The one-dimensional soft-Coulomb model of [He–H–H]⁺

Three electrons on a continuous line repel by w(r) = 1/√(r² + 0.5625), in atomic units. Fixed nuclei of charges 2, 1 and 1 at x = −3, 0 and 3 attract each with v(x) = −2/√((x + 3)² + 0.5625) − 1/√(x² + 0.5625) − 1/√((x − 3)² + 0.5625). E is the lowest doublet, and E′ the lowest quartet. Nuclear repulsion is not included.

Bounds, including those on v and orbital energies, are rounded outwards (lower ones down, upper ones up). Gaps come from the printed numbers.

Cutting the line at ±11 with Neumann conditions can only lower E, and v ≥ −0.411 outside. With one, two or three electrons out there, their repulsion dropped and the rest bounded as below, the energy is at least −4.045 − 0.411 = −4.456, −2.427 − 2 × 0.411 = −3.249 or −3 × 0.411 = −1.233. So a lower bound for |x| < 11 holds on the whole line, up to −4.456.

At the nuclei, v(−3) = −8/3 − 1/√9.5625 − 1/√36.5625 = −3.155, v(0) = −2/√9.5625 − 4/3 − 1/√9.5625 = −2.303 and v(3) = −2/√36.5625 − 1/√9.5625 − 4/3 = −1.987. Inside the cuts, orbitals 1 to 5 have energies of at least −2.427, −1.878, −1.546, −1.285, −0.925. Dropping w gives E ≥ −2 × 2.427 − 1.878 = −6.732.

A preliminary trial state gives E ≤ −5.2. Bazley's inequality w ≥ P[P(w + c)⁻¹P]⁻¹P − c holds for any projection P and shift c > 0. If P keeps the orbital products with energy under the cutoff −5.2 + 3c, all others stay at or above −5.2, and a finite matrix gives the bound. Projected singly, the pairs in the orbitals (1,1,2), even or odd under exchange, would trade means for harmonic means:
pair | number | ⟨w⟩ | 1/⟨1/(w + 0.05)⟩ − 0.05
(1,1) even | 1 | 0.940 | 0.823
(1,2) odd | 1.5 | 0.444 − 0.059 ≈ 0.385 | 0.334
(1,2) even | 0.5 | 0.444 + 0.059 ≈ 0.503 | 0.378
First order is about −6.732 + 0.940 + 1.5 × 0.385 + 0.5 × 0.503 ≈ −4.963. The cutoff −5.05 keeps 20 doublets and gives −5.252. The best trial state's main configurations in the first eight orbitals have these uncertified weights.
orbitals | energy | in that matrix's lowest state | in the best trial state
(1,1,2) | −2 × 2.427 − 1.878 = −6.732 | 0.5040 | 0.4725
(1,1,3) | −2 × 2.427 − 1.546 = −6.400 | 0.4509 | 0.4491
(1,1,4) | −2 × 2.427 − 1.285 = −6.139 | 0.0169 | 0.0178
(1,2,3) | −2.427 − 1.878 − 1.546 = −5.851 | 0.0090 | 0.0177
(1,2,4) | −2.427 − 1.878 − 1.285 = −5.590 | 0.0114 | 0.0138
(2,2,3) | −2 × 1.878 − 1.546 = −5.302 | 0.0033 | 0.0057
(1,3,5) | −2.427 − 1.546 − 0.925 = −4.898 | left out | 0.0038
all others | – | 0.0045 | 0.0196

Rayleigh–Ritz with walls at ±11 gives upper bounds, and gaps are relative to w's effect, 1.52.
c | cutoff | Neumann states | lower | upper | gap | time
0.05 | −5.05 | 20 | −5.252 | −5.186 | 4.3% | 50 ms
0.3 | −4.3 | 60 | −5.227 | −5.203 | 1.6% | 60 ms
0.7 | −3.1 | 212 | −5.2164 | −5.2092 | 0.47% | 90 ms
1.5 | −0.7 | 1005 | −5.2126 | −5.2109 | 0.11% | 0.69 s
So −5.2126 ≤ E ≤ −5.2109. Removing electrons in turn (the least spin is lowest, by Lieb–Mattis) leaves [He–H–H]²⁺ in [−4.04416, −4.04415], costing 1.16674 to 1.16845, then [He–H–H]³⁺ in [−2.42693, −2.42692], costing 1.61722 to 1.61724.

The same method encloses the other state.
state | bound without w (inside the cuts) | main orbitals and weight | lower | upper | minus E
lowest quartet | −5.851 | (1,2,3), 88% | −4.90532 | −4.90517 | [0.30558, 0.30743]

Moving the three nuclei gives:
spacings | nuclear repulsion | that plus E | E′ − E
2, 2 | 3w(2) + 2w(4) = 1.8959 | [−4.0258, −4.0219] | [0.5563, 0.5615]
2.5, 2.5 | 3w(2.5) + 2w(5) = 1.5450 | [−3.9758, −3.9721] | [0.40444, 0.40878]
3, 3 | 3w(3) + 2w(6) = 1.300902 | [−3.9117, −3.9099] | [0.30558, 0.30743]
3.5, 3.5 | 3w(3.5) + 2w(7) = 1.1222 | [−3.8577, −3.8537] | [0.23926, 0.24343]
4.5, 4.5 | 3w(4.5) + 2w(9) = 0.8791 | [−3.7871, −3.7782] | [0.16609, 0.17509]
The total rises at each step outwards.